An entropy bound for a polygonal well

(a) A particle in the plane has H = −∇² + N² (ħ²/2m = 1), where N = max[|3y|, |−3x − y|, |−x − 3y|]. Enclose its lowest energy E₀.
(b) As in (a), with N = max[|−3y|, |3x|, |3x + y|, |x + 3y|].
(c) As in (a), with N = max[|−6x|, |−x − 3y|, |−3y|].

Bounds are rounded outwards (lower ones down, upper ones up). Percentage gaps come from the rounded numbers as printed.

(a) Cut the polygon N ≤ 1 into triangles from the origin, which come in opposite pairs. Half of the polygon's sides are
  3y = 1 from (0, 1/3) to (−4/9, 1/3): area 2/27, |∇N|² = 9
  −3x − y = 1 from (−4/9, 1/3) to (−1/4, −1/4): area 7/72, |∇N|² = 10
  −x − 3y = 1 from (−1/4, −1/4) to (0, −1/3): area 1/24, |∇N|² = 10
So its area is A = 2(2/27 + 7/72 + 1/24) = 23/54, and |∇N|² has the mean μ = 2(2/3 + 35/36 + 5/12)/(23/54) = 222/23.

The logarithmic Sobolev inequality and Gibbs's principle give βE₀ ≥ 2 + ln(πβ/Z) for every β > 0, where Z = ∫exp(−βN²) = A/β. The best β makes the right side 2. The logarithmic Sobolev bound is E₀ ≥ 2√(π/A) = 2√(54π/23) = 6√138·√π/23 > 5.43.

A maximum exceeds an average, so N² ≥ (1/2)(3y)² + (1/2)(−3x − y)² = 9x²/2 + 3xy + 5y². With that oscillator's matrix M, E₀ ≥ √(tr M + 2√det M) = √(19/2 + 2√(81/4)) = √74/2 > 4.30, which is worse.

The state exp(−aN²/2) has the energy μa + 1/a. The best width of the trial state gives E₀ ≤ 2√μ = 2√(222/23) = 2√5106/23 < 6.22.

So 5.43 ≤ E₀ ≤ 6.22, a gap of 13% of the upper bound. A grid gives about 5.59 (uncertified).

(b) Half of the polygon's sides are
  −3y = 1 from (0, −1/3) to (1/3, −1/3): area 1/18, |∇N|² = 9
  3x = 1 from (1/3, −1/3) to (1/3, 0): area 1/18, |∇N|² = 9
  3x + y = 1 from (1/3, 0) to (1/4, 1/4): area 1/24, |∇N|² = 10
  x + 3y = 1 from (1/4, 1/4) to (0, 1/3): area 1/24, |∇N|² = 10
So its area is A = 2(1/18 + 1/18 + 1/24 + 1/24) = 7/18, and |∇N|² has the mean μ = 2(1/2 + 1/2 + 5/12 + 5/12)/(7/18) = 66/7.

The logarithmic Sobolev bound is E₀ ≥ 2√(π/A) = 2√(18π/7) = 6√14·√π/7 > 5.68.

A maximum exceeds an average, so N² ≥ (1/2)(−3y)² + (1/2)(3x + y)² = 9x²/2 + 3xy + 5y². With that oscillator's matrix M, E₀ ≥ √(tr M + 2√det M) = √(19/2 + 2√(81/4)) = √74/2 > 4.30, which is worse.

The best width of the trial state gives E₀ ≤ 2√μ = 2√(66/7) = 2√462/7 < 6.15.

So 5.68 ≤ E₀ ≤ 6.15, a gap of 7.6% of the upper bound. A grid gives about 5.76 (uncertified).

(c) Half of the polygon's sides are
  −6x = 1 from (−1/6, 1/3) to (−1/6, −5/18): area 11/216, |∇N|² = 36
  −x − 3y = 1 from (−1/6, −5/18) to (0, −1/3): area 1/36, |∇N|² = 10
  −3y = 1 from (0, −1/3) to (1/6, −1/3): area 1/36, |∇N|² = 9
So its area is A = 2(11/216 + 1/36 + 1/36) = 23/108, and |∇N|² has the mean μ = 2(11/6 + 5/18 + 1/4)/(23/108) = 510/23.

The logarithmic Sobolev bound is E₀ ≥ 2√(π/A) = 2√(108π/23) = 12√69·√π/23 > 7.68.

A maximum exceeds an average, so N² ≥ (3/4)(−6x)² + (1/4)(−x − 3y)² = 109x²/4 + 3xy/2 + 9y²/4. With that oscillator's matrix M, E₀ ≥ √(tr M + 2√det M) = √(59/2 + 2√(243/4)) = √(59/2 + 9√3) > 6.71, which is worse.

The best width of the trial state gives E₀ ≤ 2√μ = 2√(510/23) = 2√11730/23 < 9.42.

So 7.68 ≤ E₀ ≤ 9.42, a gap of 18% of the upper bound. A grid gives about 8.30 (uncertified).